An electron in an orthorhombic nanocrystal with 18 facets

In nm, the crystal is cut out by y ≤ 5, x + z ≤ 9, y + z ≤ 9 and x + y + z ≤ 11, with their images under all sign changes. Bound the lowest eigenvalue λ of the continuum −∇² with hard walls, and the confinement energy 38.1λ/m meV for an effective mass of m = 0.25 electron masses.

Bounds are rounded outwards (lower ones down, upper ones up). Gaps, percentages and energies in meV come from the printed bounds.

facet | copies | corners | area | distance from (0, 0, 0) | copies×area/distance
y = 5 | 2 | (−2, 5, −4), (−6, 5, 0), (−2, 5, 4), (2, 5, 4), (6, 5, 0), (2, 5, −4) | 64 | 5 | 128/5
x + z = 9 | 4 | (9, −2, 0), (9, 2, 0), (2, 2, 7), (0, 0, 9), (2, −2, 7) | 32√2 | 9√2/2 | 256/9
y + z = 9 | 4 | (−2, 5, 4), (−2, 2, 7), (0, 0, 9), (2, 2, 7), (2, 5, 4) | 16√2 | 9√2/2 | 128/9
x + y + z = 11 | 8 | (9, 2, 0), (6, 5, 0), (2, 5, 4), (2, 2, 7) | 33√3/2 | 11√3/3 | 36

The volume is 640/3 + 384 + 192 + 484 = 3820/3, and a ball of that volume has a lower level (Faber–Krahn), so λ ≥ 0.2183. A trial state that is constant on scaled copies of the surface gives λ ≤ π²Σ(area/distance)/(3×volume) ≈ π²×104.267/(3×1273.33), at most 0.2694.

The section at height z or −z has the area S = 162 − 20z for 0 ≤ z ≤ 4, 226 − 44z + 2z² for 4 ≤ z ≤ 7 and 324 − 72z + 4z² for 7 ≤ z ≤ 9. By Faber–Krahn in the plane it costs at least V = (2.4048255…)²π/S, so the lowest level of −f″ + Vf is a lower bound. With each slab's least V, integrate −f″ + Vf = 0.198f downwards from f(9) = 0:

down to z | largest S | V ≥ | −f′/f
8.5 | 1.000 | 18.1 | 4.36
8 | 4.000 | 4.54 | 2.28
7.5 | 9.000 | 2.01 | 1.54
7 | 16.00 | 1.13 | 1.15
6.5 | 24.50 | 0.741 | 0.909
6 | 34.00 | 0.534 | 0.744
5.5 | 44.50 | 0.408 | 0.620
5 | 56.00 | 0.324 | 0.522
4.5 | 68.50 | 0.265 | 0.441
4 | 82.00 | 0.221 | 0.371
3.5 | 92.00 | 0.197 | 0.312
3 | 102.0 | 0.178 | 0.262
2.5 | 112.0 | 0.162 | 0.215
2 | 122.0 | 0.148 | 0.172
1.5 | 132.0 | 0.137 | 0.130
1 | 142.0 | 0.127 | 0.088
0.5 | 152.0 | 0.119 | 0.046
0 | 162.0 | 0.112 | 0.0031

With no node and f still growing at the middle, λ ≥ 0.198. Among states even under x → −x, y → −y and z → −z, Liu's Crouzeix–Raviart bound (10268 faces) puts the first two levels above 0.225 and 0.571. Given the second, Lehmann–Goerisch turns each Ritz upper bound into a lower one, here with polynomials on 85 tetrahedra:

degree | functions | lower | upper | gap/upper | time
2 | 110 | 0.2354 | 0.2396 | 1.8% | 20 ms
3 | 373 | 0.23705 | 0.23730 | 0.11% | 50 ms
4 | 888 | 0.237138 | 0.237192 | 0.023% | 0.1 s
6 | 3014 | 0.2371609 | 0.2371691 | 0.0035% | 0.6 s

With 0.2371609 ≤ λ ≤ 0.2371691, the energy is 36.1433 to 36.1446 meV, of which Faber–Krahn proves 92% and the slices 83%. The lowest level that is odd under x → −x lies in [0.43326, 0.43341], by the same method, so it is 29.884 to 29.909 meV higher. The lowest level that is odd under y → −y lies in [0.55882, 0.55903], by the same method, so it is 49.019 to 49.053 meV higher. The lowest level that is odd under z → −z lies in [0.45054, 0.45073], by the same method, so it is 32.517 to 32.548 meV higher.